BeHe₄¹¹⁺ as a trigonal bipyramid: a two-sided bound from Temple's inequality, with the next level bounded by Sturmians

An electron moves around these fixed nuclei, with positions (x, y, z) in bohr:
  1: charge 4 at (0.067, 0, 0)
  2: charge 2 at (−0.176, 0.14, 0)
  3: charge 2 at (−0.176, −0.14, 0)
  4: charge 2 at (−0.095, 0, 0.23)
  5: charge 2 at (−0.095, 0, −0.23)
E is the ground-state energy. In atomic units, without the constant repulsion between the nuclei, H = −∇²/2 + V, where V is the sum over the nuclei of −(charge)/(distance from the nucleus). Write Δ for ∇².
A variational calculation with many Gaussians gives E ≈ −35.431 (computed). It guides the search, but the proof does not rely on it. The task is to bound E from both sides, without a basis set. Proved bounds are rounded outwards at each step, and the window comes from the printed bounds.

Let E₁ be the next level among states that are even in y and z, as the lowest one is. On these states (H − E)(H − E₁) ≥ 0, as no level lies between. For a trial state with mean ⟨H⟩ < E₁ and variance σ² = ⟨H²⟩ − ⟨H⟩², that gives
  ⟨H⟩ − σ²/(E₁ − ⟨H⟩) ≤ E ≤ ⟨H⟩ (Temple's inequality).
E₁ may be replaced by a proved lower bound that is still above ⟨H⟩, but not by a variational estimate, which is too high. So first bound E₁ from below.

Let T = (k² − ∇²)/2. By the Birman–Schwinger principle, H has as many levels below −k²/2 as −kT⁻¹V has eigenvalues above k. For one nucleus of charge Z, that operator's eigenvalues are Z/n, and its eigenfunctions are the Sturmians of shell n, which are hydrogen-like orbitals that all have the exponent k. Keep the shells n ≤ N on each nucleus, and raise its other eigenvalues to Z/(N + 1). In the inner product ⟨f|T|g⟩, that gives
  −kT⁻¹V ≤ C + F,
where the number C is the sum of Z/(N + 1) over the nuclei, and F is the sum of Z(1/n − 1/(N + 1)) times the projection on each shell that is kept. F has finite rank, so its eigenvalues are those of a small matrix of the Sturmians' overlaps. These are polynomials times exponentials, such as (1 + kR) exp(−kR) for two 1s Sturmians a distance R apart. If C plus F's second largest eigenvalue on these states is at most k, then E₁ ≥ −k²/2. Each step tries one more shell on each group of nuclei, up to N = 3, and keeps the best if it gains enough. Here are the smallest such k, rounded up, as shells are added, where N is listed for the groups of nuclei {1}, {2, 3} and {4, 5}:
  N | size of the matrix | C | k | F's two largest eigenvalues | −k²/2, rounded down
  1, 1, 1 | 3 | 6.000 | 6.89 | 3.277, 0.889 | −23.74
  2, 1, 1 | 5 | 5.333 | 6.82 | 3.943, 1.484 | −23.26
  1, 2, 1 | 6 | 5.333 | 6.51 | 4.015, 1.174 | −21.20
  1, 1, 2 | 6 | 5.333 | 6.43 | 4.011, 1.091 | −20.68 (kept)
  2, 1, 2 | 8 | 4.667 | 6.34 | 4.695, 1.671 | −20.10
  1, 2, 2 | 9 | 4.667 | 6.15 | 4.746, 1.477 | −18.92 (kept)
  1, 1, 3 | 12 | 5.000 | 6.34 | 4.361, 1.334 | −20.10
  2, 2, 2 | 11 | 4.000 | 6 | 5.461, 1.997 | −18.00 (kept)
  1, 3, 2 | 15 | 4.333 | 6.11 | 5.085, 1.774 | −18.67
  1, 2, 3 | 15 | 4.333 | 6.09 | 5.090, 1.756 | −18.55
One more step, not shown, raises the bound by less than 5% of its distance from the computed E, so it is not kept. At k = 6, the condition was verified in interval arithmetic, which proves E₁ ≥ −18.

Terms that are alike share a coefficient, and are written as sums:
  Σ is over all the nuclei
  Σ_A is over nucleus 1
  Σ_B is over nuclei 2 and 3
  Σ_C is over nuclei 4 and 5
  Σ_K is over the pairs (1, 2) and (1, 3), 0.28 apart
  Σ_L is over the pairs (1, 4) and (1, 5), 0.28 apart
  Σ_M is over the pair (2, 3), 0.28 apart
  Σ_N is over the pairs (2, 4), (2, 5), (3, 4) and (3, 5), 0.28 apart
  Σ_T is over the triple (1, 2, 3)
Inside a sum, a, b and d are the electron's distances from the first, second and third nucleus. So |∇a| = 1 and Δa = 2/a, and c = ∇a·∇b is the cosine of the angle between the directions to the two nuclei. Also r² = x² + y² + z².

Now take ψ = P, with P a combination of Slater-like functions, so that Hψ = VP − ΔP/2. The variance is the mean square of Hψ/ψ − ⟨H⟩, the deviation of the local energy. The tables of regions show where that is large, but do not steer the search. Each round scans a fixed list of functions, with exponents and constants sized from the variational calculation, skipping any that are nearly combinations of those in use. Of the candidates that do not raise ⟨H⟩ too far, it keeps the one that gives the least σ². The others shown are sampled afterwards, favouring a low σ² or ⟨H⟩ but leaving out near-ties with the one kept. These rounds are only computed, and the last state is then treated rigorously.

Using the computed E, draw an exponent at random near 0.9√(−2E), and round it. Start with equal orbitals on all the nuclei, P = Σ(exp(−7.5a)).
Then ⟨H⟩ ≈ −34.0 and σ² ≈ 310. Temple's correction is about 310/16 ≈ 19.

Round 1. The variance comes from these regions:
  region | probability | share of σ² | mean deviation there
  within 0.1 of nucleus 1 | 4% | 3% | −7
  within 0.1 of nucleus 2 or 3 | 8% | 38% | 18
  within 0.1 of nucleus 4 or 5 | 7% | 46% | 25
  in between | 80% | 13% | −4
  over 0.5 from every nucleus | 1% | under 0.5% | 0.6
Some of the candidates have these Laplacians:
  f = exp(−10√(0.05 + r²)), Δf = (100r²/(0.05 + r²) + 10r²/((0.05 + r²)√(0.05 + r²)) − 30/√(0.05 + r²)) exp(−10√(0.05 + r²)).
  f = Σ_K(exp(−3.75a − 3.75b)), Δf = Σ_K((−7.5/a − 7.5/b + 28.125(1 + c)) exp(−3.75a − 3.75b)).
  f = Σ_C(exp(−7.5a)/(0.5 + a)), Δf = Σ_C((−15/(a(0.5 + a)) + 56.25/(0.5 + a) − 2/(a(0.5 + a)²) + 15/(0.5 + a)² + 2/(0.5 + a)³) exp(−7.5a)).
  f = Σ_N((a − b)² exp(−3.75a − 3.75b)), Δf = Σ_N((4(a − b)/a − 7.5(a − b)²/a − 4(a − b)/b − 7.5(a − b)²/b + 4(1 − c) + 28.125(1 + c)(a − b)²) exp(−3.75a − 3.75b)).
  f = Σ_B(a² exp(−20a)), Δf = Σ_B((6 − 120a + 400a²) exp(−20a)).
  f = Σ_N(ab exp(−5a − 5b)), Δf = Σ_N((2a/b + 2b/a − 10a(2 + c) − 10b(2 + c) + 2c + 50ab(1 + c)) exp(−5a − 5b)).
With the coefficients that minimize σ² for each of the 90 candidates, the results include:
  function | its coefficient | ⟨H⟩ | σ²
  exp(−10√(0.05 + r²)) | 21 | −35.25 | 58.1
  Σ_K(exp(−3.75a − 3.75b)) | 10 | −35.17 | 37.8
  Σ_C(exp(−7.5a)/(0.5 + a)) | −0.24 | −34.33 | 229
  Σ_N((a − b)² exp(−3.75a − 3.75b)) | −9.2 | −35.11 | 24.3
  Σ_B(a² exp(−20a)) | 140 | −33.96 | 182
  Σ_N(ab exp(−5a − 5b)) | 25 | −33.72 | 53.2
Keep Σ_N((a − b)² exp(−3.75a − 3.75b)). Rounded, P = Σ(exp(−7.5a)) − 9 Σ_N((a − b)² exp(−3.75a − 3.75b)).
Then ⟨H⟩ ≈ −35.1 and σ² ≈ 25. Temple's correction is about 25/17 ≈ 1.5.

Round 2. The variance comes from these regions:
  region | probability | share of σ² | mean deviation there
  within 0.1 of nucleus 1 | 6% | 29% | −1
  within 0.1 of nucleus 2 or 3 | 7% | 2% | 0.1
  within 0.1 of nucleus 4 or 5 | 5% | 12% | 5
  in between | 81% | 57% | −0.3
  over 0.5 from every nucleus | 1% | under 0.5% | 2.0
Some of the candidates have these Laplacians:
  f = Σ_L(exp(−7.5a)/(0.2 + b)), Δf = Σ_L((−15/(a(0.2 + b)) + 56.25/(0.2 + b) − 2/(b(0.2 + b)²) + 15c/(0.2 + b)² + 2/(0.2 + b)³) exp(−7.5a)).
  f = Σ_K((a + b) exp(−3.75a − 3.75b)), Δf = Σ_K((2/a − 7.5(a + b)/a + 2/b − 7.5(a + b)/b − 15(1 + c) + 28.125(1 + c)(a + b)) exp(−3.75a − 3.75b)).
With the coefficients that minimize σ² for each of the 89 candidates, the results include:
  function | its coefficient | ⟨H⟩ | σ²
  Σ_T(exp(−2.5a − 2.5b − 2.5d)) | 1.9 | −35.10 | 14.0
  Σ_L(exp(−7.5a)/(0.2 + b)) | no gain (meaning under about 1%)
  exp(−10√(0.05 + r²)) | 5.0 | −35.37 | 5.46
  Σ_C(exp(−7.5a)/(0.5 + a)) | −0.029 | −35.12 | 23.4
  Σ_K((a + b) exp(−3.75a − 3.75b)) | 0.81 | −35.03 | 19.4
Keep exp(−10√(0.05 + r²)). Rounded, P = Σ(exp(−7.5a)) − 8.2 Σ_N((a − b)² exp(−3.75a − 3.75b)) + 5 exp(−10√(0.05 + r²)).
Then ⟨H⟩ ≈ −35.37 and σ² ≈ 5.5. Temple's correction is about 5.5/17 ≈ 0.32.

Round 3. The variance comes from these regions:
  region | probability | share of σ² | mean deviation there
  within 0.1 of nucleus 1 | 6% | 23% | −2.6
  within 0.1 of nucleus 2 or 3 | 7% | 5% | −1.1
  within 0.1 of nucleus 4 or 5 | 5% | 22% | 2.7
  in between | 81% | 50% | 0.1
  over 0.5 from every nucleus | 1% | under 0.5% | 0.5
Some of the candidates have these Laplacians:
  f = Σ_N(exp(−6a − 1.5b)), Δf = Σ_N((−12/a − 3/b + 38.25 + 18c) exp(−6a − 1.5b)).
  f = Σ_B(exp(−7.5a)), Δf = Σ_B((56.25 − 15/a) exp(−7.5a)).
  f = Σ_L(exp(−6a − 1.5b)), Δf = Σ_L((−12/a − 3/b + 38.25 + 18c) exp(−6a − 1.5b)).
  f = Σ_B(a² exp(−7.5a)), Δf = Σ_B((6 − 45a + 56.25a²) exp(−7.5a)).
  f = Σ_A(a² exp(−7.5a)), Δf = Σ_A((6 − 45a + 56.25a²) exp(−7.5a)).
  f = Σ_A(exp(−7.5a)), Δf = Σ_A((56.25 − 15/a) exp(−7.5a)).
With the coefficients that minimize σ² for each of the 88 candidates, the results include:
  function | its coefficient | ⟨H⟩ | σ²
  Σ_K(exp(−3.75a − 3.75b)) | 0.64 | −35.385 | 3.21
  Σ_N(exp(−6a − 1.5b)) | no gain
  Σ_B(exp(−7.5a)) | 0.040 | −35.367 | 5.28
  Σ_L(exp(−6a − 1.5b)) | 0.30 | −35.403 | 3.30
  Σ_B(a² exp(−7.5a)) | no gain
  Σ_A(a² exp(−7.5a)) | no gain
  Σ_A(exp(−7.5a)) | 0.29 | −35.401 | 3.47
Keep Σ_K(exp(−3.75a − 3.75b)). Rounded, P = Σ(exp(−7.5a)) − 8.2 Σ_N((a − b)² exp(−3.75a − 3.75b)) + 4 exp(−10√(0.05 + r²)) + 0.6 Σ_K(exp(−3.75a − 3.75b)).
Then ⟨H⟩ ≈ −35.38 and σ² ≈ 3.3. Temple's correction is about 3.3/17 ≈ 0.19.

Round 4. The variance comes from these regions:
  region | probability | share of σ² | mean deviation there
  within 0.1 of nucleus 1 | 6% | 11% | −1.8
  within 0.1 of nucleus 2 or 3 | 7% | 15% | 1.4
  within 0.1 of nucleus 4 or 5 | 5% | 12% | −0.1
  in between | 81% | 62% | within ±0.05
  over 0.5 from every nucleus | 1% | under 0.5% | 1.0
Some of the candidates have these Laplacians:
  f = Σ_C(exp(−7.5a)), Δf = Σ_C((56.25 − 15/a) exp(−7.5a)).
  f = Σ_K(exp(−7.5b)/(0.2 + a)), Δf = Σ_K((−15/(b(0.2 + a)) + 56.25/(0.2 + a) − 2/(a(0.2 + a)²) + 15c/(0.2 + a)² + 2/(0.2 + a)³) exp(−7.5b)).
  f = Σ_L(exp(−3.75a − 3.75b)), Δf = Σ_L((−7.5/a − 7.5/b + 28.125(1 + c)) exp(−3.75a − 3.75b)).
  f = Σ_L(exp(−7.5a)/(0.5 + b)), Δf = Σ_L((−15/(a(0.5 + b)) + 56.25/(0.5 + b) − 2/(b(0.5 + b)²) + 15c/(0.5 + b)² + 2/(0.5 + b)³) exp(−7.5a)).
  f = Σ_L((a − b) exp(−7.5a)), Δf = Σ_L((2/a − 2/b − 30 + 15b/a + 56.25a − 56.25b + 15c) exp(−7.5a)).
  f = y² exp(−10√(0.05 + r²)), Δf = (2 + 100r²y²/(0.05 + r²) + 10r²y²/((0.05 + r²)√(0.05 + r²)) − 70y²/√(0.05 + r²)) exp(−10√(0.05 + r²)).
With the coefficients that minimize σ² for each of the 87 candidates, the results include:
  function | its coefficient | ⟨H⟩ | σ²
  Σ_C(exp(−7.5a)) | 0.076 | −35.384 | 3.09
  Σ_K(exp(−7.5b)/(0.2 + a)) | −0.16 | −35.411 | 1.62
  Σ_L(exp(−3.75a − 3.75b)) | 1.2 | −35.421 | 1.01
  Σ_L(exp(−7.5a)/(0.5 + b)) | 0.091 | −35.406 | 2.20
  Σ_L((a − b) exp(−7.5a)) | −0.24 | −35.404 | 2.52
  y² exp(−10√(0.05 + r²)) | 4.1 | −35.386 | 3.18
Keep Σ_L(exp(−3.75a − 3.75b)). Rounded, P = Σ(exp(−7.5a)) − 8.4 Σ_N((a − b)² exp(−3.75a − 3.75b)) + 2.4 exp(−10√(0.05 + r²)) + 1.7 Σ_K(exp(−3.75a − 3.75b)) + 1.2 Σ_L(exp(−3.75a − 3.75b)).
Then ⟨H⟩ ≈ −35.421 and σ² ≈ 1.0. Temple's correction is about 1.0/17 ≈ 0.059.

Round 5. The variance comes from these regions:
  region | probability | share of σ² | mean deviation there
  within 0.1 of nucleus 1 | 7% | 8% | −0.2
  within 0.1 of nucleus 2 or 3 | 6% | 15% | −0.3
  within 0.1 of nucleus 4 or 5 | 5% | 11% | 0.7
  in between | 81% | 63% | within ±0.05
  over 0.5 from every nucleus | 1% | 3% | 1.7
Some of the candidates have these Laplacians:
  f = Σ_N(exp(−7.5b)/(0.5 + a)), Δf = Σ_N((−15/(b(0.5 + a)) + 56.25/(0.5 + a) − 2/(a(0.5 + a)²) + 15c/(0.5 + a)² + 2/(0.5 + a)³) exp(−7.5b)).
  f = Σ_K(a exp(−7.5b)), Δf = Σ_K((2/a − 15a/b + 56.25a − 15c) exp(−7.5b)).
  f = Σ_A(a³ exp(−7.5a)), Δf = Σ_A((12a − 60a² + 56.25a³) exp(−7.5a)).
  f = Σ_L(exp(−3.75a − 7.5b)), Δf = Σ_L((−7.5/a − 15/b + 14.0625(5 + 4c)) exp(−3.75a − 7.5b)).
With the coefficients that minimize σ² for each of the 86 candidates, the results include:
  function | its coefficient | ⟨H⟩ | σ²
  Σ_N(exp(−7.5b)/(0.5 + a)) | −0.055 | −35.425 | 0.772
  Σ_K(a exp(−7.5b)) | 0.25 | −35.421 | 0.888
  Σ_A(a³ exp(−7.5a)) | −1.2 | −35.422 | 0.997
  Σ_L(exp(−3.75a − 7.5b)) | −0.42 | −35.422 | 0.737
Keep Σ_L(exp(−3.75a − 7.5b)). Rounded, P = Σ(exp(−7.5a)) − 7.8 Σ_N((a − b)² exp(−3.75a − 3.75b)) + 2.6 exp(−10√(0.05 + r²)) + 1.4 Σ_K(exp(−3.75a − 3.75b)) + 1.5 Σ_L(exp(−3.75a − 3.75b)) − 0.4 Σ_L(exp(−3.75a − 7.5b)).
Then ⟨H⟩ ≈ −35.422 and σ² ≈ 0.74. Temple's correction is about 0.74/17 ≈ 0.044.

Round 6. The variance comes from these regions:
  region | probability | share of σ² | mean deviation there
  within 0.1 of nucleus 1 | 7% | 5% | −0.2
  within 0.1 of nucleus 2 or 3 | 6% | 22% | −0.6
  within 0.1 of nucleus 4 or 5 | 5% | 4% | 0.2
  in between | 81% | 64% | within ±0.05
  over 0.5 from every nucleus | 1% | 5% | 1.9
Some of the candidates have these Laplacians:
  f = Σ_C(exp(−7.5a)/(0.2 + a)), Δf = Σ_C((−15/(a(0.2 + a)) + 56.25/(0.2 + a) − 2/(a(0.2 + a)²) + 15/(0.2 + a)² + 2/(0.2 + a)³) exp(−7.5a)).
  f = Σ_M(ab exp(−10a − 10b)), Δf = Σ_M((2a/b + 2b/a − 20a(2 + c) − 20b(2 + c) + 2c + 200ab(1 + c)) exp(−10a − 10b)).
  f = Σ_B(exp(−10a)), Δf = Σ_B((100 − 20/a) exp(−10a)).
  f = Σ_N((a² − b²) exp(−20a)), Δf = Σ_N((−120a + 40b²/a + 400a² − 400b² + 80bc) exp(−20a)).
With the coefficients that minimize σ² for each of the 85 candidates, the results include:
  function | its coefficient | ⟨H⟩ | σ²
  Σ_A(a³ exp(−7.5a)) | −2.8 | −35.425 | 0.657
  Σ_C(exp(−7.5a)/(0.2 + a)) | no gain
  Σ_M(ab exp(−10a − 10b)) | 44 | −35.423 | 0.503
  Σ_B(exp(−10a)) | −0.053 | −35.422 | 0.695
  Σ_N((a² − b²) exp(−20a)) | 0.25 | −35.422 | 0.600
Keep Σ_M(ab exp(−10a − 10b)). Rounded, P = Σ(exp(−7.5a)) − 7 Σ_N((a − b)² exp(−3.75a − 3.75b)) + 2.4 exp(−10√(0.05 + r²)) + 1.5 Σ_K(exp(−3.75a − 3.75b)) + 1.8 Σ_L(exp(−3.75a − 3.75b)) − 0.61 Σ_L(exp(−3.75a − 7.5b)) + 40 Σ_M(ab exp(−10a − 10b)).
Then ⟨H⟩ ≈ −35.422 and σ² ≈ 0.51. Temple's correction is about 0.51/17 ≈ 0.030.

Round 7. The variance comes from these regions:
  region | probability | share of σ² | mean deviation there
  within 0.1 of nucleus 1 | 7% | 9% | −0.4
  within 0.1 of nucleus 2 or 3 | 6% | 14% | −0.3
  within 0.1 of nucleus 4 or 5 | 5% | 7% | 0.2
  in between | 81% | 62% | within ±0.05
  over 0.5 from every nucleus | 1% | 8% | 2.0
Some of the candidates have these Laplacians:
  f = Σ_M((a + b) exp(−3.75a − 3.75b)), Δf = Σ_M((2/a − 7.5(a + b)/a + 2/b − 7.5(a + b)/b − 15(1 + c) + 28.125(1 + c)(a + b)) exp(−3.75a − 3.75b)).
  f = Σ_L((a − b)² exp(−3.75a − 3.75b)), Δf = Σ_L((4(a − b)/a − 7.5(a − b)²/a − 4(a − b)/b − 7.5(a − b)²/b + 4(1 − c) + 28.125(1 + c)(a − b)²) exp(−3.75a − 3.75b)).
  f = z² exp(−7.5√(0.2 + r²))/(0.2 + r²), Δf = (2/(0.2 + r²) − 52.5z²/((0.2 + r²)√(0.2 + r²)) − 14z²/(0.2 + r²)² + 56.25r²z²/(0.2 + r²)² + 37.5r²z²/((0.2 + r²)²√(0.2 + r²)) + 8r²z²/(0.2 + r²)³) exp(−7.5√(0.2 + r²)).
  f = Σ_L(a exp(−7.5b)), Δf = Σ_L((2/a − 15a/b + 56.25a − 15c) exp(−7.5b)).
With the coefficients that minimize σ² for each of the 84 candidates, the results include:
  function | its coefficient | ⟨H⟩ | σ²
  Σ_M((a + b) exp(−3.75a − 3.75b)) | −0.26 | −35.4240 | 0.480
  Σ_L((a − b)² exp(−3.75a − 3.75b)) | no gain
  z² exp(−7.5√(0.2 + r²))/(0.2 + r²) | −7.1 | −35.4272 | 0.357
  Σ_C(exp(−7.5a)/(0.2 + a)) | −0.011 | −35.4234 | 0.470
  Σ_L(a exp(−7.5b)) | −0.32 | −35.4277 | 0.333
Keep Σ_L(a exp(−7.5b)). Rounded, P = Σ(exp(−7.5a)) − 6.3 Σ_N((a − b)² exp(−3.75a − 3.75b)) + 2.6 exp(−10√(0.05 + r²)) + 1.1 Σ_K(exp(−3.75a − 3.75b)) + 1.76 Σ_L(exp(−3.75a − 3.75b)) − 0.7 Σ_L(exp(−3.75a − 7.5b)) + 58 Σ_M(ab exp(−10a − 10b)) − 0.3 Σ_L(a exp(−7.5b)).
Then ⟨H⟩ ≈ −35.427 and σ² ≈ 0.34. Temple's correction is about 0.34/17 ≈ 0.020.
One more round still finds a gain, but only seven rounds were planned, so stop here.

For the last state kept, integration with interval arithmetic on boxes, with separate bounds at the nuclei and far away, gives −35.4291 ≤ ⟨H⟩ ≤ −35.4258 and σ² ≤ 0.343. Temple's correction is at most 0.343/17.4 ≤ 0.0198, which proves −35.4489 ≤ E ≤ −35.4258, a window of 0.023.